Lower bounds from smaller clusters, for α α p̄ K⁻ π⁻

Five point charges move in continuous three-dimensional space, with H = Σ pᵢ²/2mᵢ + Σᵢ<ⱼ qᵢqⱼ/rᵢⱼ and ħ = 1. Particles 1 to 5 are α, α, p̄, K⁻, π⁻, with charges +2, +2, −1, −1, −1 and masses 35.28, 35.28, 8.88, 4.672, 1.321 in muon masses, so that energies are in muonic hartree. Only Coulomb forces act, and nothing decays. E is the bottom of the spectrum, at zero total momentum, with identical particles symmetric in space. Labels such as 13 name groups of particles. Bound E by splitting H.

Bounds are rounded outwards (lower ones down, upper ones up). Gaps, and percentages of them, come from the printed numbers.

If H is split into pieces, E is at least the sum of their ground energies. An attraction −g/r with kinetic energy νk²/2, where the momentum k is conjugate to the separation, has the ground energy −g²/(2ν). An isolated pair has ν = 1/mᵢ + 1/mⱼ:
attracting pairs | g | ν | energy alone
13, 23 | 2 | 1/35.28 + 1/8.88 | −14.19
14, 24 | 2 | 1/35.28 + 1/4.672 | −8.251
15, 25 | 2 | 1/35.28 + 1/1.321 | −2.547

Drop the repulsions (12, 34, 35, 45) and divide each particle's kinetic energy equally among its attractions. Rounded down, the pairs get ν₁₃ = ν₂₃ = 0.06575; ν₁₄ = ν₂₄ = 0.1164; ν₁₅ = ν₂₅ = 0.3879, so E ≥ −½[2 × 4/0.06575 + 2 × 4/0.1164 + 2 × 4/0.3879] ≥ −105.513. Better, particle 1 gives all to 13; 2 gives all to 23; 3 gives 0.5 to 13 and 0.5 to 23; 4 gives 0.5 to 14 and 0.5 to 24; 5 gives 0.5 to 15 and 0.5 to 25. Then ν₁₃ = ν₂₃ = 0.08465; ν₁₄ = ν₂₄ = 0.1070; ν₁₅ = ν₂₅ = 0.3785, and E ≥ −½[2 × 4/0.08465 + 2 × 4/0.1070 + 2 × 4/0.3785] ≥ −95.205.

At zero total momentum p₁ can be eliminated, and any combination Σcₙpₙ with cⱼ − cᵢ = 1 (and c₁ = 0) is conjugate to the separation of i and j. A semidefinite program picks
k₁₃ = 0.44p₂ + p₃ + 0.27p₄ + 0.29p₅, ν₁₃ = 0.1039
k₁₄ = 0.23p₂ + 0.14p₃ + p₄ + 0.15p₅, ν₁₄ = 0.1445
k₁₅ = 0.03p₂ + 0.02p₃ + 0.02p₄ + p₅, ν₁₅ = 0.395
k₂₃ = −0.44p₂ + 0.56p₃ − 0.17p₄ − 0.16p₅, ν₂₃ = 0.1039
k₂₄ = −0.23p₂ − 0.09p₃ + 0.77p₄ − 0.08p₅, ν₂₄ = 0.1445
k₂₅ = −0.03p₂ − 0.01p₃ − 0.01p₄ + 0.97p₅, ν₂₅ = 0.395
To three decimals, Σνk² is 0.056p₂² + 0.141p₃² + 0.241p₄² + 0.782p₅² + 0.056p₂·p₃ + 0.056p₂·p₄ + 0.057p₂·p₅ + 0.057p₃·p₄ + 0.058p₃·p₅ + 0.056p₄·p₅, and twice the kinetic energy is 0.057p₂² + 0.141p₃² + 0.242p₄² + 0.785p₅² + 0.057p₂·p₃ + 0.057p₂·p₄ + 0.057p₂·p₅ + 0.057p₃·p₄ + 0.057p₃·p₅ + 0.057p₄·p₅. Unrounded, the latter minus the former is positive semidefinite. So E ≥ −½[2 × 4/0.1039 + 2 × 4/0.1445 + 2 × 4/0.395] ≥ −76.307.

A triple can also keep part of a repulsion. Each takes a positive part of the kinetic form, which fixes its three ν (rounded here, with their shares of the isolated values; the rest of each is spent in triples that lack that pair). Its energy is at least inf (hφ)/φ for its Hamiltonian h and any φ > 0 (Barta). Here log φ is a polynomial of 255 terms in compactified distances, and Bernstein expansions verify the infimum. With optimized shares:
134 (and likewise 234): potential −0.34/r₁₃ − 0.46/r₁₄ + 0.5/r₃₄, with ν₁₃ = 0.02384 (17%), ν₁₄ = 0.04364 (18%), ν₃₄ = 0.00301 (0.92%). Its pair 13 alone would have −2.424, and the triple is above −2.4550.
135 (and likewise 235): potential −0.16/r₁₃ − 0.56/r₁₅ + 0.5/r₃₅, with ν₁₃ = 0.01045 (7.4%), ν₁₅ = 0.12372 (16%), ν₃₅ = 0.06350 (7.3%). Its pair 15 alone would have −1.267, and the triple is above −1.3146.
145 (and likewise 245): potential −0.22/r₁₄ − 0.56/r₁₅ + 0.5/r₄₅, with ν₁₄ = 0.02022 (8.3%), ν₁₅ = 0.12800 (16%), ν₄₅ = 0.07676 (7.9%). Its pair 15 alone would have −1.225, and the triple is above −1.2366.
123: potential −1.5/r₁₃ − 1.5/r₂₃ + 1.84/r₁₂, with ν₁₃ = 0.1044 (74%), ν₂₃ = 0.1044 (74%), ν₁₂ < 0.0001. Its pair 13 alone would have −10.78, and the triple is above −10.8956.
124: potential −1.32/r₁₄ − 1.32/r₂₄ + 1.6/r₁₂, with ν₁₄ = 0.1614 (67%), ν₂₄ = 0.1614 (67%), ν₁₂ < 0.0001. Its pair 14 alone would have −5.398, and the triple is above −5.5574.
125: potential −0.88/r₁₅ − 0.88/r₂₅ + 0.56/r₁₂, with ν₁₅ = 0.3467 (44%), ν₂₅ = 0.3467 (44%), ν₁₂ < 0.0001. Its pair 15 alone would have −1.117, and the triple is above −1.8687.
So E ≥ −2 × 2.4550 − 2 × 1.3146 − 2 × 1.2366 − 10.8956 − 5.5574 − 1.8687 ≥ −28.335.

From above, 300 correlated Gaussians give E ≤ −23.218, in ball arithmetic. Relative to that energy:
pieces | E ≥ | gap | seconds
pairs, equal shares | −105.513 | 354% | –
pairs, tuned shares | −95.205 | 310% | –
pairs, mixed momenta | −76.307 | 229% | 0.04
triples | −28.335 | 22% | 190
Thus −28.335 ≤ E ≤ −23.218, from the row for triples. Triples close 90% of the gap that pairs leave.

The rest is uncertified. The triples' own trial energies add up to −27.883, so up to about 8.8% of their gap comes from bounding them, and the rest from the splitting. With the repulsions dropped, the best triples would give about −72.8. In the Gaussian state the repulsion is 2.43 (12), 0.609 (34), 1.01 (35) and 1.12 (45), or 9.7% of the pairs' gap of 53.089. Each triple's mean in that state exceeds its bound. The last column is the loss, relative to |E|, of the best splitting without that triple and its copies.
triple | mean | excess, over all copies | loss without it
134 (×2) | −2.1911 | 0.5278 | 8.9%
135 (×2) | −0.5808 | 1.4676 | 3.9%
145 (×2) | −0.3466 | 1.7800 | 3.5%
123 | −10.5528 | 0.3428 | 64%
124 | −5.2208 | 0.3366 | 36%
125 | −1.2081 | 0.6606 | 6.2%

The relaxations' optimal ⟨1/r⟩, beside the Gaussian state's:
pairs | coupling | pairs' optimum | triples' optimum | Gaussians
12 | +4 | dropped | 2.0 | 0.608
13, 23 | −2 | 19.2 | 8.3 | 7.39
14, 24 | −2 | 13.8 | 5.3 | 4.41
15, 25 | −2 | 5.06 | 2.7 | 1.10
34 | +1 | dropped | 0.86 | 0.609
35 | +1 | dropped | 0.62 | 1.01
45 | +1 | dropped | 0.45 | 1.12